Bounds on ground-state correlations in the ionic t–V model on the honeycomb bilayer at n = 1/2

Spinless fermions move on an infinite two-dimensional lattice with sites A, B, C and D in each cell. Each cell's bonds, with the far end's cell offset in brackets, are of two types:
  α: A–B, C–D, B–A(1,0), D–C(1,0), B–A(0,1), D–C(0,1)
  β (between the layers): A–C, B–D
Each site has four bonds.

  H = Σ_bonds [−t T_ij + V q_i q_j] + Σ_sites ε q_i,

with T_ij = c†_i c_j + h.c. and q_i = n_i − ½. Here t = 1 and V = −1; ε = −0.5 on A and D; ε = 0.5 on B and C. There are n = 1/2 fermions per site, or 2 per cell, and e is the ground-state energy per site. What can be proved about ⟨q(A00)⟩ and ⟨T(A00,B00)⟩ and about other local means, in any ground state averaged over the translations and point symmetries of H? Sites are named by position, so B10 is site B of cell (1,0).

Bounds and proved ranges are rounded outwards (lower ends down, upper ends up). Percentages and ratios come from the printed numbers.

Averaging also over the particle–hole symmetry changes none of the means bounded here. The state's expectation values (moments) have the given density, and obey four more kinds of constraint. Minimizing and maximizing a mean over all symmetric moments that do so is a semidefinite program, whose dual certifies the range.

Positivity: ⟨O†O⟩ ≥ 0 for every O on one bond, and for all linear combinations of the following. Operators are taken from windows: those of radius 0 to 4, counted in bonds, around the site B00 hold 1, 5, 14, 29 and 50 sites. The largest supplies c_i. That of radius 3 supplies n_i; c†_i c_j; c_i c_j; q_i c_j. Here a pair i, j is a bond. Adjoints are included. Positivity is also imposed for all O on the sites A00 B00 C00 D00 A01 C01. These involve 524 moments and give e ≥ −0.8403.

Energy: a ground state lies below every trial state. Uncorrelated sites, filled at random so as to minimize just the on-site terms, have energy 0.25. A Hartree–Fock state with about equal densities on equivalent sites gives e ≤ −0.7614. Separate strips holding 11/12 of the bonds, in matrix-product states of bond dimension 50, give e ≤ −0.7198. So the moments' energy is held below −0.7614.

Stationarity: ⟨[H, O]⟩ = 0 for every number-conserving O. A search among O of low degree gave 15 independent equations with no new moments, raising the bound to −0.8392. Examples follow.
O = c†_i c_j − h.c., with i = B10, j = A10, gives after merging equivalent terms
  −2⟨q(A10)⟩ + 2⟨q(B10)⟩ + ⟨T(A10,B10)⟩ − ⟨T(A10,D10)⟩ + ⟨T(B10,C10)⟩ − 2⟨T(A10,A11)⟩ + 2⟨T(B00,B10)⟩ + ⟨q(C10) T(A10,B10)⟩ − ⟨q(D10) T(A10,B10)⟩ − 2⟨q(A10) T(B10,A11)⟩ + 2⟨q(B00) T(A10,B10)⟩ = 0.
Without stationarity, the moments found at the lowest and highest ⟨q(A00)⟩ make it 0.91 and −0.80.
O = c†_i c_j − h.c., with i = C00, j = A00, gives after merging equivalent terms
  −2⟨q(A00)⟩ + 2⟨q(B00)⟩ + ⟨T(A00,C00)⟩ − 3⟨T(A00,D00)⟩ + 3⟨T(B00,C00)⟩ + 3⟨q(B00) T(A00,C00)⟩ − 3⟨q(D00) T(A00,C00)⟩ = 0.
Without stationarity, the moments found at the lowest and highest ⟨q(A00)⟩ make it 0.75 and −0.66.

Stability: the state is a ground state of H − μN for some chemical potential μ, so ⟨O†[H − μN, O]⟩ ≥ 0. This is imposed for linear combinations of one-site operators from the window of radius 3. Particle–hole symmetry allows μ = 0, so they may add or remove particles. For Hermitian O it is the sum rule ⟨[O, [H, O]]⟩ ≥ 0:
  O = q(A00) gives 3⟨T(A00,B00)⟩ + ⟨T(A00,C00)⟩ ≥ 0.

The table has the proved ranges as constraints are added, and then as some are weakened again.
constraints | ⟨q(A00)⟩ | ⟨T(A00,B00)⟩ | seconds
single bonds and energy | −0.349 to 0.426 | 0.014 to 1.000 | <0.1
positivity and energy | −0.078 to 0.209 | 0.260 to 0.522 | 7
+ stationarity | −0.014 to 0.149 | 0.261 to 0.515 | 7
+ stability | −0.014 to 0.149 | 0.261 to 0.515 | 8
no energy ceiling | −0.040 to 0.161 | 0.068 to 0.518 | 8
no energy ceiling and no stability | −0.375 to 0.297 | −0.510 to 0.520 | 7
For ⟨q(A00)⟩, stationarity narrows the range by 43%. With no ceiling it is 1.2 times as wide, and there stability cuts 70% of the range. For ⟨T(A00,B00)⟩, stationarity narrows the range by 3.1%. With no ceiling it is 1.8 times as wide, and there stability cuts 56% of the range.

With all constraints, the proved ranges are these, beside uncertified values.
mean | bonds apart | proved range | best trial state
⟨q(A00)⟩ | 0 | −0.014 to 0.149 | 0.101
⟨T(A00,B00)⟩ | 1 | 0.261 to 0.515 | 0.442
⟨T(A00,C00)⟩ | 1 | 0.018 to 0.611 | 0.307
⟨q(A00) q(B00)⟩ | 1 | −0.079 to 0.098 | −0.059
⟨q(A00) q(C00)⟩ | 1 | −0.108 to 0.115 | −0.034

The energy itself is known to 7.7% of the 1.0114 gained over the uncorrelated sites: −0.8392 ≤ e ≤ −0.7614.